Gap of a frustration-free condensate with 3 modes

N bosons with annihilators a, b, c have the Hamiltonian H/N, where H = B₁†B₁ + B₂†B₂ + 2B₃†B₃ and
B₁ = ab − 2b²
B₂ = ac − 2bc
B₃ = b² − bc
Bound the least nonzero level Δ as N → ∞.

All bounds are rounded outwards (lower ones down, upper ones up). The percentage width comes from the printed bounds.

H is a sum of positive terms hᵢⱼ, one for each pair of particles. On monomials in the creation operators it acts by differentiation, and is an integer matrix. Two particles: H = [[1,0,−4,0], [0,1,0,−2], [−2,0,12,−2], [0,−2,−4,6]] on ab,ac,b²,bc; and H = 0 on any other pair. So a pair term has norm at most 13.711.

Upper bounds. A condensate φ on which every B vanishes has zero energy. Move one boson to an eigenvector of the weighted sum of ∇B∇Bᵀ/|φ|². That state is an eigenstate of H/N up to an error of order 1/√N, so each nonzero eigenvalue x is at least Δ. For example, by amplitudes a:b:c,
1:0:0 has [[0,0,0], [0,1,0], [0,0,1]], x(x − 1)² = 0, so Δ ≤ 1.
0:0:1 has [[1,−2,0], [−2,6,0], [0,0,0]], x(x² − 7x + 2) = 0, so Δ ≤ (7 − √41)/2 ≤ 0.2985.
2:1:1 has [[1,−2,0], [−2,5,−1], [0,−1,1]]/3, x(3x − 1)(x − 2) = 0, so Δ ≤ 1/3.

Lower bounds. H² sums products of pair terms that coincide (≥ 0), share one particle (T) or are disjoint (R ≥ 0). If T + tR ≥ κH for n particles and some fixed t, averaging over the n-subsets of N particles gives T + tR(n − 3)/(N − 3) ≥ κH(N − 2)/(n − 2). For large N the left side is at most H², so Δ ≥ κ/(n − 2). For n = 3, κ is the least generalized eigenvalue away from the zero mode. On the class of connected states on which H acts:
a²b,a²c,ab²,abc,ac²,b³,b²c,bc²: H = [[2,0,−4,0,0,0,0,0], [0,2,0,−2,0,0,0,0], [−4,0,14,−2,0,−12,0,0], [0,−4,−4,8,0,0,−8,0], [0,0,0,0,2,0,0,−4], [0,0,−4,0,0,36,−4,0], [0,0,0,−4,0,−12,24,−4], [0,0,0,0,−4,0,−4,12]], T = [[2,0,−12,0,0,48,0,0], [0,2,0,−6,0,0,16,0], [−12,0,90,−8,0,−444,48,0], [0,−12,−16,50,0,120,−176,16], [0,0,0,0,10,0,8,−28], [16,0,−148,20,0,912,−168,16], [0,16,48,−88,8,−504,416,−72], [0,0,0,8,−28,48,−72,80]], 8κ⁷ − 391κ⁶ + 5564κ⁵ − 23582κ⁴ + 4804κ³ + 63489κ² − 48144κ + 9004 = 0, κ = −1.623
That proves nothing.

Lower bounds on Δ as n grows. Knabe's version uses only the n-particle gap ε and the pair term's norm, and the other columns are κ/(n − 2):
n | largest matrix | gap ε of H ≥ | Knabe (ε − 13.711)/(n − 2) | t = 0 | t = 1 | t = 100 | seconds
3 | 8 | 0.5466 | none | fails (≈ −1.6) | fails (≈ −1.6) | fails (≈ −1.6) | 0.01
4 | 13 | 0.735 | none | fails (≈ −1.1) | fails (≈ −1.0) | fails (≈ −0.48) | 0.01
5 | 19 | 0.978 | none | fails (≈ −0.88) | fails (≈ −0.74) | fails (≈ −0.078) | 0.01
7 | 34 | 1.574 | none | fails (≈ −0.63) | fails (≈ −0.41) | 0.192 | 0.02
10 | 64 | 2.532 | none | fails (≈ −0.43) | fails (≈ −0.17) | 0.279 | 0.03
15 | 134 | 4.04 | none | fails (≈ −0.27) | fails (≈ −0.0027) | 0.2888 | 0.07
25 | 349 | 7.04 | none | fails (≈ −0.12) | 0.132 | 0.2932 | 0.9

So 0.2932 ≤ Δ ≤ 0.2985, a width of 1.8% of the upper bound. A worst state (uncertified) at n = 25, t = 100 has mean composition 4:<1:96%, against 0:0:100% for the best condensate above.